The quadrupole moment Θ_xx of pyracylene from density matrices under an energy cap

Pyracylene, C₁₄H₈, has the SMILES C1=Cc2ccc3C=Cc4ccc1c2c34, whose order numbers its heavy atoms. It is held planar, with these (y, z) in Å and their images under y → −y and z → −z: C1 (0.68, 2.85), C3 (−1.18, 1.44), C4 (−2.37, 0.73), C13 (0, 0.68). Hydrogens lie on the outer bisectors, with C–H = 1.09 Å. Ĥ is the Coulomb Hamiltonian of 8 of its 14 valence π electrons (84 electrons in all are frozen) in 8 orbitals: π₄² π₅² π₆² π₇² of Hartree–Fock (RHF) in 6-31G, and the lowest 4 of the 7 virtual π combinations closest to the STO-3G space. Its rounded integrals define a finite-basis problem, not the continuum one. Energies are in mEh, with totals counted from E(RHF) = −534.571 Eh. The Fock levels are π₄ −367, π₅ −316 (21% each on C13 and C14), π₆ −312, π₇ −275, π₈ 90, π₉ 217 (19% each on C13 and C14), π₁₀ 234 and π₁₁ 312. Percentages are uncertified weights of orbitals on atoms and, below, of vectors in excitations i → a of the RHF determinant (only the largest are listed).

ψ is the lowest of 468 ¹Ag states (in D₂h), and A is the quadrupole moment Θ_xx, ½Σq(3x² − r²) over all charges q, about the centre of nuclear charge (in ea₀²). Operators are projected on these states. Enclose ⟨A⟩ in ψ by semidefinite programs over the 319 elements of the one- and two-electron density matrices, given the electron number N, the spin S and an upper bound U on the energy. Bounds are rounded outwards. Widths are taken from the printed bounds; other table entries, intermediate steps and diagnostics use unrounded values.

The one-electron matrix of A has the rounded eigenvalues 2.13, 5.49, 6.73, 8.52, 9.6, 10.67, 12.78, 12.97, and the nuclei and frozen electrons add −81.92. Filling the unrounded ones from either end with 4 pairs gives A₋ = −36.2 ≤ A ≤ A₊ = 10.2. Shell by shell, RHF gives −81.917 (nuclei and frozen electrons) + 2×12.113 (π₄) + 2×5.448 (π₅) + 2×6.756 (π₆) + 2×9.631 (π₇) ≈ −14.02. Every state has ⟨O†O⟩ ≥ 0 for O ~ aa (D), a†a† (Q) and a†a (G), and ⟨O†O + OO†⟩ ≥ 0 for aaa (T1) and a†aa (T2). For O ~ a†a that keep its spin and spatial symmetry, the eigenstate ψ also obeys 5 Brillouin equations ⟨[Ĥ, O]⟩ = 0 (B) and, being the lowest, stability, ⟨[O†, [Ĥ, O]]⟩ ≥ 0 (St). So ⟨A⟩ lies between the extremes of A over all density matrices that pass these tests and have ⟨Ĥ⟩ ≤ U; no gap is needed. With U = −47.61, from full CI, verified dual solutions give these intervals, whose widths are in units of 0.106, the distance from RHF's −14.021 to the uncertified true −13.915:
conditions | largest block | seconds | energy ≥ | ⟨A⟩ | width
D and occupations ≤ 2 | 13 | 0.20 | −1260 | [−30.9, 10.2] | 390
DQ | 13 | 0.19 | −315 | [−21.6, −4.5] | 160
DQG | 18 | 0.35 | −64 | [−16.0, −11.8] | 40
DQG + B | 18 | 0.33 | −64 | [−14.5, −13.1] | 13
DQG + T1 + T2 | 132 | 7.6 | −48.18 | [−14.31, −13.52] | 7.5
DQG + T1 + T2 + B | 132 | 8.2 | −48.18 | [−14.00, −13.82] | 1.7

B removes 67% of the DQG width. It cannot raise the energy bound, since the relaxed set is closed under orbital rotations. T1 and T2 take the distance from that bound to U from 16.39 to 0.57, for which a square-root law predicts a width of 4.2×√(0.57/16.39) ≈ 0.78; it is 0.79. Keeping occupations between 0 and 2, DQG + B gives [−14.6, −12.7] without D, [−14.7, −12.8] without Q and [−19.4, −5.7] without G.

On states of this N and S, with the squares O†O sorted by O's spin, the DQG certificates read, with rounded multipliers, A + 16.0 ⪰ 0.0668(U − Ĥ) + squares, whose mean in ψ includes 47% from singlet G, 22% from triplet G and 10% from singlet D; and −11.8 − A ⪰ 0.0626(U − Ĥ) + squares, whose mean in ψ includes 42% from singlet G, 20% from triplet G and 15% from singlet D. DQG's extreme one-electron density matrices (uncertified) differ most in:
element | of A | at the minimum | in ψ | at the maximum
π₅–π₁₁ | 2.93 | −0.128 | 0.004 | 0.175
π₇–π₉ | 2.07 | −0.119 | 0.020 | 0.143
π₄–π₁₁ | 2.08 | −0.158 | −0.025 | 0.079
π₆–π₁₀ | 0.39 | −0.004 | 0.021 | 0.084
The minimum has |⟨[Ĥ, O]⟩| = 160 for the rotation of π₅ into π₁₁, and a violated doublet T2 condition, led by a†(π₁₁) a(π₁₁) a(π₆). The maximum has |⟨[Ĥ, O]⟩| = 180 for the rotation of π₅ into π₁₁, and a violated doublet T2 condition, led by a†(π₅) a(π₄) a(π₈).

Looser caps give these intervals, beside the extremes over genuine states under the same cap:
cap U | all ¹Ag states (uncertified) | DQG | DQG + B | DQG + B + St
none | – | [−36.2, 10.2] | [−32.2, 6.1] | [−25.3, 1.4]
0 (RHF) | [−17.6, −10.4] | [−18.2, −9.8] | [−15.3, −12.0] | [−15.3, −12.0]
−45.2 (CISD) | [−14.7, −13.1] | [−16.2, −11.6] | [−14.6, −13.1] | [−14.6, −13.1]
−47.61 (full CI) | [−13.97, −13.86] | [−16.0, −11.8] | [−14.5, −13.1] | [−14.5, −13.1]

Under the RHF cap, DQG + B gives a narrower interval than perfect knowledge of which density matrices belong to states would. With no cap, B and St leave 58% of DQG's interval, and B alone 83%. The RHF value, −14.021, is first excluded by DQG + T1 + T2 + B, and that proves that correlation in this space raises ⟨A⟩ by 0.02 to 0.21 ea₀². ⟨A⟩ is negative, as DQ is the first to prove.